Lowest level of a polyomino of 17 squares with repulsive and attractive walls

· · · · A ·
· · B C D ·
· E F G H I
J K L M N ·
O · P Q · ·

In the union of these 17 unit squares, a particle has the energy ∫|∇ψ|² + ∮αψ², so that ∂ψ/∂n + αψ = 0 on the boundary. Here α = −1 along the left of B; and α = 1 on every other wall. Bound the lowest eigenvalue λ, in the continuum, and decide its sign. Where is the coarse lower bound's slack?

Bounds are rounded outwards (lower ones down, upper ones up). Gaps come from the printed numbers.

A constant ψ gives λ ≤ (1×23 − 1×1)/17 = 22/17. Along a straight run of squares, the energy per unit probability is at least the lowest level of an interval with the same length and end coefficients.

direction | runs | length | α at the ends | level ≥
along x | A, O | 1 | 1, 1 | 1.707
along x | BCD | 3 | −1, 1 | −1
along x | EFGHI, JKLMN | 5 | 1, 1 | 0.208
along x | PQ | 2 | 1, 1 | 0.740
along y | ADHN, BFLP, CGMQ | 4 | 1, 1 | 0.289
along y | EK, JO | 2 | 1, 1 | 0.740
along y | I | 1 | 1, 1 | 1.707

No square's two runs are cheaper than B's, so slicing gives λ ≥ −0.711.

From above, try a piecewise bilinear ψ with these corner values:

 ·  ·  ·  ·  1  2  ·
 ·  · 19  9  6  4  ·
 ·  4 16 15 11  5  2
 1  6 12 14 11  6  2
 2  3  7 10  7  3  ·
 1  1  3  5  3  ·  ·

Summed over A to Q, ∫|∇ψ|² = (84 + 276 + 256 + 166 + 528 + 48 + 76 + 184 + 76 + 76 + 250 + 160 + 150 + 196 + 16 + 160 + 160)/6 = 477 and ∫ψ² = (420 + 7950 + 3910 + 1600 + 3504 + 7332 + 5890 + 2542 + 544 + 358 + 1888 + 4240 + 4044 + 1738 + 118 + 1486 + 1486)/36 = 2725/2. The integral of ψ² is 307 where α = −1 and 1988/3 where α = 1. So λ ≤ 4996/8175 ≤ 0.6112.

Hersch's method gives each shared edge its own number p, and adds p∫ψ² over that edge to the energy on one side and −p∫ψ² on the other, which changes nothing in total. Each square then separates into intervals with these Robin coefficients at their ends (α at walls), and λ is at least the lowest square's level. The table gives each interval's two coefficients and its ground state, with rounded constants and coordinates measured within the square, and adds up the exact levels, each rounded down.

square | x ends: ground state | y ends: ground state | level ≥
A | (1, 1): cos(1.31x − 0.65) | (−1.13, 1): cosh(1.15(1−y) + 1.3) | 1.707 − 1.313 = 0.394
B | (−1, 0.56): cosh(1.08(1−x) + 0.58) | (0.77, 1): cos(1.24y − 0.56) | −1.159 + 1.529 = 0.370
C | (−0.56, 0.63): sinh(0.526(1−x) + 1.2) | (−0.07, 1): cos(0.806y + 0.087) | −0.277 + 0.649 = 0.372
D | (−0.63, 1): sinh(0.481(1−x) + 0.52) | (−0.15, 1.13): cos(0.778y + 0.19) | −0.232 + 0.604 = 0.372
E | (1, −0.94): sinh(0.929x + 1.7) | (0.45, 1): cos(1.11y − 0.38) | −0.864 + 1.242 = 0.378
F | (0.94, 0.4): cos(1.07x − 0.72) | (0.39, −0.77): cosh(0.880y + 0.48) | 1.155 − 0.774 = 0.381
G | (−0.4, 0.53): sinh(0.280(1−x) + 0.59) | (0.43, 0.07): cos(0.673y − 0.57) | −0.079 + 0.452 = 0.373
H | (−0.53, 1.13): sin(0.0303(1−x) + 0.027) | (0.25, 0.15): cos(0.620y − 0.38) | 0.0009 + 0.384 = 0.3849
I | (−1.13, 1): cosh(1.15(1−x) + 1.3) | (1, 1): cos(1.31y − 0.65) | −1.313 + 1.707 = 0.394
J | (1, −1.17): cosh(1.19x + 1.2) | (1.13, 1): cos(1.34y − 0.70) | −1.414 + 1.798 = 0.384
K | (1.17, −0.37): sin(0.537x + 0.43) | (1, −0.45): sin(0.291y + 0.28) | 0.288 + 0.084 = 0.372
L | (0.37, 0.01): cos(0.583x − 0.57) | (0.72, −0.39): sin(0.211y + 0.28) | 0.339 + 0.044 = 0.383
M | (−0.01, 0.51): cos(0.650x + 0.015) | (0.68, −0.43): sinh(0.198y + 0.30) | 0.422 − 0.040 = 0.382
N | (−0.51, 1): sinh(0.131(1−x) + 0.13) | (1, −0.25): sin(0.631y + 0.56) | −0.018 + 0.397 = 0.379
O | (1, 1): cos(1.31x − 0.65) | (1, −1.13): cosh(1.15y + 1.3) | 1.707 − 1.313 = 0.394
P | (1, 0.03): cos(0.882x − 0.85) | (1, −0.72): sinh(0.635y + 0.75) | 0.777 − 0.404 = 0.373
Q | (−0.03, 1): cos(0.838x + 0.036) | (1, −0.68): sinh(0.571y + 0.65) | 0.701 − 0.326 = 0.375

Hence λ ≥ 0.370, set by B. Subdividing tightens this. Each row below uses the optimal p on its grid for the lower bound, and Rayleigh–Ritz with piecewise biquadratic functions for the upper one. The best trial state's kinetic energy is 0.589. Graded parts grow as 1:3:5:… from both ends.

parts per side | numbers p | functions | lower | upper | gap/kinetic energy | time
1 | 22 | 93 | 0.376 | 0.482 | 18% | 10 ms
2 equal | 112 | 321 | 0.421 | 0.468 | 8.0% | 30 ms
4 graded | 496 | 1185 | 0.447 | 0.461 | 2.4% | 70 ms
8 graded | 2080 | 4545 | 0.4559 | 0.4594 | 0.59% | 0.3 s
16 graded | 8512 | 17793 | 0.45825 | 0.45912 | 0.15% | 1.2 s

The attraction is too weak to pull λ below zero, which the printed certificate is the first to prove.

With undivided squares, the best p makes all 17 levels equal, and their Lagrange multipliers act as probabilities. On the best trial state the 17 inequalities have a total slack of 0.45912 − 0.376 ≈ 0.083. The shares, uncertified, are:

square | multiplier | trial probability | slack
B | 35.3% | 29.1% | 40.6%
F | 15.6% | 15.2% | 28.8%
G | 10.4% | 10.5% | 2.7%
C | 8.6% | 9.1% | 1.4%
L | 5.4% | 6.6% | 0.3%
M | 5.1% | 5.9% | 0.8%
E | 4.5% | 5.6% | 21.1%
H | 3.5% | 4.1% | 0.2%
K | 2.6% | 3.0% | 0.6%
D | 2.4% | 2.9% | 0.5%
N | 2.1% | 2.4% | 0.1%
P | 1.5% | 1.9% | 0.2%
Q | 1.4% | 1.8% | 0.1%
I | 0.6% | 0.7% | 0.2%
A | 0.5% | 0.6% | 1.2%
J | 0.4% | 0.5% | 0.8%
O | 0.1% | 0.1% | 0.4%